A moment bootstrap for the extended Hubbard model on the triangular lattice at n = 3/4

Spin-½ electrons move on an infinite two-dimensional lattice. The bond vectors, in the lattice basis, are (1,0), (0,1), (1,1). Each site has six bonds.

  H = Σ_bonds [−t T_ij + V n_i n_j] + Σ_sites U d_i,

with T_ij = Σ_σ (c†_iσ c_jσ + h.c.), n_i = n_i↑ + n_i↓ and d_i = n_i↑ n_i↓. Here t = 1, V = 2 and U = 6. There are n = 3/4 electrons per site, and e is the ground-state energy per site. Which families of operators raise the lower bound on e most?

Bounds on e are rounded outwards (lower ones down, upper ones up). Gaps and percentages come from the rounded bounds.

For any operators O_a, the matrix ⟨O_a† O_b⟩ is positive semidefinite. The expectation values (moments) of a ground state averaged over the symmetries of H obey this. So the least energy of all symmetric moments that do, and that have the given density, is a lower bound, which a sum of squares certifies. Sites are named by position, so 10 is the site at (1,0). The equation of motion
  [c↑(11), H] = −[c↑(00) + c↑(01) + c↑(10) + c↑(12) + c↑(21) + c↑(22)] + 6 n↓(11) c↑(11) + 2 [n(00) + n(01) + n(10) + n(12) + n(21) + n(22)] c↑(11)
suggests which O to try.

Positive density matrices on single bonds, kept throughout, give e ≥ −2.3424. At that optimum the amplitudes g = ⟨c†_i↑ c_j↑⟩ around a site have Σg² = 6 × 0.3675² ≈ 0.810, above Pauli's limit ⟨n↑⟩(1 − ⟨n↑⟩) = 0.375 × 0.625 ≈ 0.234. Operators are taken from windows: those of radius 0 to 3, counted in bonds, around the site 00 hold 1, 7, 19 and 37 sites. Taking as O every c_i and c†_i in the largest window gives −0.6163. That optimum has Σg² = 6 × 0.178² ≈ 0.190. The site is empty, spin up, spin down or doubly occupied with probabilities 0.497, 0.128, 0.128 and 0.247, for which Cauchy–Schwarz allows 0.128(√0.497 + √0.247)² ≈ 0.185, so no state has these moments. Adding b_iσ = (2n_i,−σ − 1)c_iσ gives −0.3781. With windows of radius 0, 1, 2 and 3 this bound is −2.3424, −0.5418, −0.4343 and −0.3781.

Upper bounds come from trial states. Uncorrelated sites, filled at random so as to minimize just the on-site terms, have energy 3.375. A Hartree–Fock state in a tripled cell (local spins up to 0.09, a net spin of 0.02 per site, densities that differ by up to 0.33 on equivalent sites) gives e ≤ 1.8043. Separate strips holding 5/6 of the bonds, in matrix-product states of bond dimension 120, give e ≤ 1.8611. A gap is the distance from a lower bound to 1.8043, relative to the energy 3.375 − 1.8043 = 1.5707 gained over the uncorrelated sites.

Each round now tries every remaining family and keeps the best. One-site operators fill the window of radius 2, and the others that of radius 1, which has 12 bonds. Here a pair i, j is a bond; l is two bonds from i; ñ_i = n_i − 1; S is the spin. Adjoints and all spin components are included. The 4-site ρ is the density matrix of the sites 00 01 10 11. A ground state also has ⟨[H, O]⟩ = 0, which is tried for number-conserving O of low degree whose equation needs no new moments. Each entry is the rise of the rounded lower bound, in percent of the distance 2.1824 from −0.3781 to the upper bound, and 0 stands for anything under 0.05.
family | new moments at first | round 1 | round 2 | round 3 | round 4
{n_i, n_i², S_i, c†_i c_j} | 77 | 62.5 | 3.8 | 0 | 0.1
{c_i c_i, c_i c_j} | 30 | 11.5 | 0 | 0 | 0
ñ_i c_j | 78 | 69.2 | kept | kept | kept
S_i c_j | 88 | 2.7 | 2.4 | 1.6 | kept
c†_i c_j c_j | 79 | 1.1 | 0.6 | 0.9 | 0.9
S_i S_j | 16 | 0 | 0 | 0 | 0
{c†_i b_j, b†_i b_j} | 128 | 0.1 | 0 | 0 | 0
c†_i c_l | 24 | 0 | 0 | 0 | 0
c_i c_l | 15 | 0 | 0 | 0 | 0
ñ_i c_l | 99 | 1.4 | 5.8 | kept | kept
4-site ρ | 261 | 59.0 | 2.2 | 0.4 | 0.1
⟨[H, O]⟩ = 0 | 0 | no equations | no equations | no equations | no equations
Once ñ_i c_j is in, the gain from ñ_i c_l grows from 1.4% to 5.8%. Most of what {n_i, n_i², S_i, c†_i c_j} offered in round 1 is also supplied by ñ_i c_j. Most of what 4-site ρ offered in round 1 is also supplied by ñ_i c_j.

In the ladder each row adds to those above it. The last columns are some uncertified means at one optimum. Sums and limits use their unrounded values.
added | moments | largest matrix | seconds for this solve alone | lower bound | gap | d_i | T_ij | n_i n_j | S_i·S_j | Σg² | its Cauchy–Schwarz limit
bonds only | 10 | 4 | <0.1 | −2.3424 | 264% | 0.155 | 1.470 | 0.189 | −0.142 | 0.810 | 0.233
c_i | 24 | 37 | <0.1 | −0.6163 | 154% | 0.247 | 0.711 | 0.006 | −0.004 | 0.190 | 0.185
b_i | 52 | 74 | 0.1 | −0.3781 | 139% | 0.234 | 0.657 | 0.031 | −0.024 | 0.162 | 0.196
ñ_i c_j | 130 | 98 | 0.3 | 1.1317 | 43% | 0.118 | 0.659 | 0.400 | −0.136 | 0.163 | 0.232
ñ_i c_l | 222 | 116 | 0.6 | 1.2577 | 35% | 0.095 | 0.652 | 0.441 | −0.150 | 0.159 | 0.224
S_i c_j | 340 | 140 | 1 | 1.2919 | 33% | 0.110 | 0.655 | 0.433 | −0.062 | 0.161 | 0.230
c†_i c_j c_j | 464 | 164 | 1 | 1.3107 | 31% | 0.112 | 0.657 | 0.435 | −0.063 | 0.162 | 0.231
all the others at once | 1020 | 165 | 6 | 1.3180 | 31% | 0.112 | 0.661 | 0.438 | −0.062 | 0.164 | 0.231

From the bound 1.3107 after round 4, leaving out ñ_i c_j costs 1.5682; c_i costs 0.7072; b_i costs 0.1645; ñ_i c_l costs 0.1050; S_i c_j costs 0.0338; c†_i c_j c_j costs 0.0188.

The gap 0.4863 of the best bound splits among the terms of H by the difference of their uncertified means:
term | coefficient per site | mean in the bound | in the best trial state | part of the gap
d_i | 6 | 0.1121 | 0.1394 | 0.164
T_ij | −3 | 0.6612 | 0.6658 | −0.014
n_i n_j | 6 | 0.4382 | 0.4942 | 0.336

Result: 1.3180 ≤ e ≤ 1.8043, a gap of 31%.